Adsorbed layer on the centred rectangular lattice, with V₁, V₂ and Y

The infinite centred rectangular lattice consists of the integer points (x, y) with x + y even, with metric R² = x² + 2y². Each site has an occupation n = 0 or 1, and H = Σ V nᵢnⱼ + Σ Y nᵢnⱼnₖnₗ, counting each pair once, with couplings labelled by symmetry class. The particles model adatoms on the long-bridge sites of a bcc(110) face, ignoring any lower symmetry of the substrate. Y acts on every image of the rhombus (1,−1), (0,0), (2,0), (1,1) (1 per site).

class | R² | example | pairs per site
1 | 3 | (0,0) to (1,1) | 2
2 | 4 | (0,0) to (2,0) | 1

Bound the least energy per site E₀ at each coverage θ from 0 to 1, for (V₁, V₂, Y) = (12, 7, 5), (8, 6, −1), (4, 4, 1), (10, 10, −1), (20, 22, −7), (10, −7, 2), (20, 5, −7) and (4, −2, −1).

With spatial averages θ = ⟨n⟩, P = ⟨nᵢnⱼ⟩ and U = ⟨nᵢnⱼnₖnₗ⟩, the energy per site is E = 2V₁P₁ + V₂P₂ + YU. An inequality that holds in every state of a small cluster can be averaged over all the cluster's symmetry images. That makes it a linear constraint on these moments in any configuration, periodic or not. Below, a, b, c, … are the values on a cluster's sites, in order, and brackets give the classes of their pairs. Coexisting domains of two structures attain the chord between their points (θ, E). Kanamori's method proves a chord to be E₀ by writing E minus the chord as a sum of nonnegative terms.

For (12, 7, 5), E = 24P₁ + 7P₂ + 5U. A search of periodic cells suggests these structures, with moments (θ, P₁, P₂, U):
I: the empty lattice; (0, 0, 0, 0); E = 0
II: particles only where x ≡ 0 mod 3 (3-site cell); (1/3, 0, 0, 0); E = 0
III: particles only where x ≡ 0 mod 2 (2-site cell); (1/2, 0, 1/2, 0); E = 7/2
IV: vacancies only where x ≡ 0 mod 3 (3-site cell); (2/3, 1/3, 1/3, 0); E = 31/3
V: vacancies only at (0,0), with periods (2,2), (2,−2) (4-site cell); (3/4, 1/2, 1/2, 0); E = 31/2
VI: the full lattice; (1, 1, 1, 1); E = 36

Chord I–II is exact, as E = 24P₁ + 7P₂ + 5U ≥ 0.
On the triangle a (0,0), b (2,0), c (1,1) [ac, bc in class 1; ab in 2], the integer N = a+b+c has ⟨N⟩ = 3θ and ⟨N²⟩ = 3θ + 4P₁ + 2P₂, so (N−1)(N−2) ≥ 0 gives L₁ = 1 − 3θ + 2P₁ + P₂ ≥ 0.
Chord II–III is exact, as E − (21θ − 7) = 7L₁ + 10P₁ + 5U ≥ 0.
On (0,0), (1,1) [in class 1], L₂ = ⟨(1−a)(1−b)⟩ = 1 − 2θ + P₁ ≥ 0.
Chord III–IV is exact, as E − (41θ − 17) = 7L₁ + 10L₂ + 5U ≥ 0.
On (0,0), (2,0) [in class 2], L₃ = ⟨(1−a)(1−b)⟩ = 1 − 2θ + P₂ ≥ 0.
Chord IV–V is exact, as E − (62θ − 31) = 24L₂ + 7L₃ + 5U ≥ 0.
On the rhombus a (1,−1), b (0,0), c (2,0), d (1,1), add these lines, whose means follow the arrows:
  2(b + c) → 4θ
  −(ab + ac + bd + cd) → −4P₁
  −2bc → −2P₂
  2abcd → 2U
Over 2⁴ states the least sum is 0, so L₄ = 2θ − 2P₁ − P₂ + U ≥ 0.
Chord V–VI is exact, as E − (82θ − 46) = 34L₂ + 12L₃ + 5L₄ ≥ 0.

So at chemical potential μ the ground state has θ = 1/3 for 0 < μ < 21, θ = 1/2 for 21 < μ < 41, θ = 2/3 for 41 < μ < 62 and θ = 3/4 for 62 < μ < 82. A linear program at fixed θ also bounds E₀, starting from the range that the one-site moment leaves each term alone (Fréchet's inequalities). The table gives its bound at the θ of II, III, IV and V as larger clusters are admitted, and the worst gap there, relative to the 73/16 by which III beats a random arrangement with the same θ, which has E = 129/16.

θ | 1/3 | 1/2 | 2/3 | 3/4 | gap
each term alone (Fréchet) | 0 | 0 | 31/3 | 31/2 | 77%
plus L on ≤ 3 sites | 0 | 7/2 | 31/3 | 31/2 | 0
plus L on ≤ 4 sites | 0 | 7/2 | 31/3 | 31/2 | 0

For (8, 6, −1), E = 16P₁ + 6P₂ − U. The candidates are:
I: θ = 0, E = 0
II: θ = 1/3, E = 0
III: θ = 1/2, E = 3
IV: θ = 2/3, E = 22/3
VI: θ = 1, E = 21

On the sites of L₄, add:
  ab + ac + bd + cd → 4P₁
  −4abcd → −4U
Over 2⁴ states the least sum is 0, so L₅ = P₁ − U ≥ 0.
Chord I–II is exact, as E = L₅ + 15P₁ + 6P₂ ≥ 0.
Chord II–III is exact, as E − (18θ − 6) = 6L₁ + L₅ + 3P₁ ≥ 0.
On the rhombus a (1,−1), b (0,0), c (2,0), d (1,1) [ab, ac, bd, cd in 1; bc in 2; abcd in U], ⟨(1−b)(1−c)(1−d) + abc(1−d) + bcd(1−a) + (1−a)(1−b)(1−c)⟩ = 2 − 6θ + 4P₁ + 2P₂ − 2U, so L₆ = 1 − 3θ + 2P₁ + P₂ − U ≥ 0.
Chord III–IV is exact, as E − (26θ − 10) = 5L₁ + 4L₂ + L₆ ≥ 0.
Chord IV–VI is exact, as E − (41θ − 20) = 14L₂ + 5L₃ + L₆ ≥ 0.
So θ = 1/3 for 0 < μ < 18, θ = 1/2 for 18 < μ < 26 and θ = 2/3 for 26 < μ < 41.

For (4, 4, 1), E = 8P₁ + 4P₂ + U. The candidates are:
I: θ = 0, E = 0
II: θ = 1/3, E = 0
IV: θ = 2/3, E = 4
V: θ = 3/4, E = 6
VI: θ = 1, E = 13

Chord I–II is exact, as E = 8P₁ + 4P₂ + U ≥ 0.
Chord II–IV is exact, as E − (12θ − 4) = 4L₁ + U ≥ 0.
Chord IV–V is exact, as E − (24θ − 12) = 8L₂ + 4L₃ + U ≥ 0.
Chord V–VI is exact, as E − (28θ − 15) = 10L₂ + 5L₃ + L₄ ≥ 0.
So θ = 1/3 for 0 < μ < 12, θ = 2/3 for 12 < μ < 24 and θ = 3/4 for 24 < μ < 28.

For (10, 10, −1), E = 20P₁ + 10P₂ − U. The candidates are:
I: θ = 0, E = 0
II: θ = 1/3, E = 0
IV: θ = 2/3, E = 10
VI: θ = 1, E = 29

Chord I–II is exact, as E = L₅ + 19P₁ + 10P₂ ≥ 0.
Chord II–IV is exact, as E − (30θ − 10) = 9L₁ + L₆ ≥ 0.
Chord IV–VI is exact, as E − (57θ − 28) = 18L₂ + 9L₃ + L₆ ≥ 0.
So θ = 1/3 for 0 < μ < 30 and θ = 2/3 for 30 < μ < 57.

For (20, 22, −7), E = 40P₁ + 22P₂ − 7U. The candidates are:
I: θ = 0, E = 0
II: θ = 1/3, E = 0
VII: particles only where x − y ≡ 0 mod 4 (2-site cell); (1/2, 1/4, 0, 0); E = 10
IV: θ = 2/3, E = 62/3
VI: θ = 1, E = 55

Chord I–II is exact, as E = 7L₅ + 33P₁ + 22P₂ ≥ 0.
Chord II–VII is exact, as E − (60θ − 20) = 13L₁ + 7L₆ + 2P₂ ≥ 0.
Chord VII–IV is exact, as E − (64θ − 22) = 13L₁ + 2L₃ + 7L₆ ≥ 0.
Chord IV–VI is exact, as E − (103θ − 48) = 26L₂ + 15L₃ + 7L₆ ≥ 0.
So θ = 1/3 for 0 < μ < 60, θ = 1/2 for 60 < μ < 64 and θ = 2/3 for 64 < μ < 103.

For (10, −7, 2), E = 20P₁ − 7P₂ + 2U. The candidates are:
I: θ = 0, E = 0
III: θ = 1/2, E = −7/2
VIII: vacancies only where y ≡ 0 mod 3 (3-site cell); (2/3, 1/3, 2/3, 0); E = 2
VI: θ = 1, E = 15

On the sites of L₃, L₇ = ⟨b(1−a)⟩ = θ − P₂ ≥ 0.
Chord I–III is exact, as E + 7θ = 7L₇ + 20P₁ + 2U ≥ 0.
Chord III–VIII is exact, as E − (33θ − 20) = 20L₂ + 7L₇ + 2U ≥ 0.
Chord VIII–VI is exact, as E − (39θ − 24) = 24L₂ + 2L₄ + 5L₇ ≥ 0.
So θ = 1/2 for −7 < μ < 33 and θ = 2/3 for 33 < μ < 39.

For (20, 5, −7), E = 40P₁ + 5P₂ − 7U. The candidates are:
I: θ = 0, E = 0
II: θ = 1/3, E = 0
III: θ = 1/2, E = 5/2
VI: θ = 1, E = 38

Chord I–II is exact, as E = 7L₅ + 33P₁ + 5P₂ ≥ 0.
Chord II–III is exact, as E − (15θ − 5) = 5L₁ + 7L₅ + 23P₁ ≥ 0.
Chord III–VI is exact, as E − (71θ − 33) = 28L₂ + 2L₅ + 5L₆ ≥ 0.
So θ = 1/3 for 0 < μ < 15 and θ = 1/2 for 15 < μ < 71.

For (4, −2, −1), E = 8P₁ − 2P₂ − U. The candidates are:
I: θ = 0, E = 0
III: θ = 1/2, E = −1
VI: θ = 1, E = 5

Chord I–III is exact, as E + 2θ = L₅ + 2L₇ + 7P₁ ≥ 0.
Chord III–VI is exact, as E − (12θ − 7) = 7L₂ + L₅ + 2L₇ ≥ 0.
So θ = 1/2 for −2 < μ < 12.

The searches whose results were kept took 0.5 s.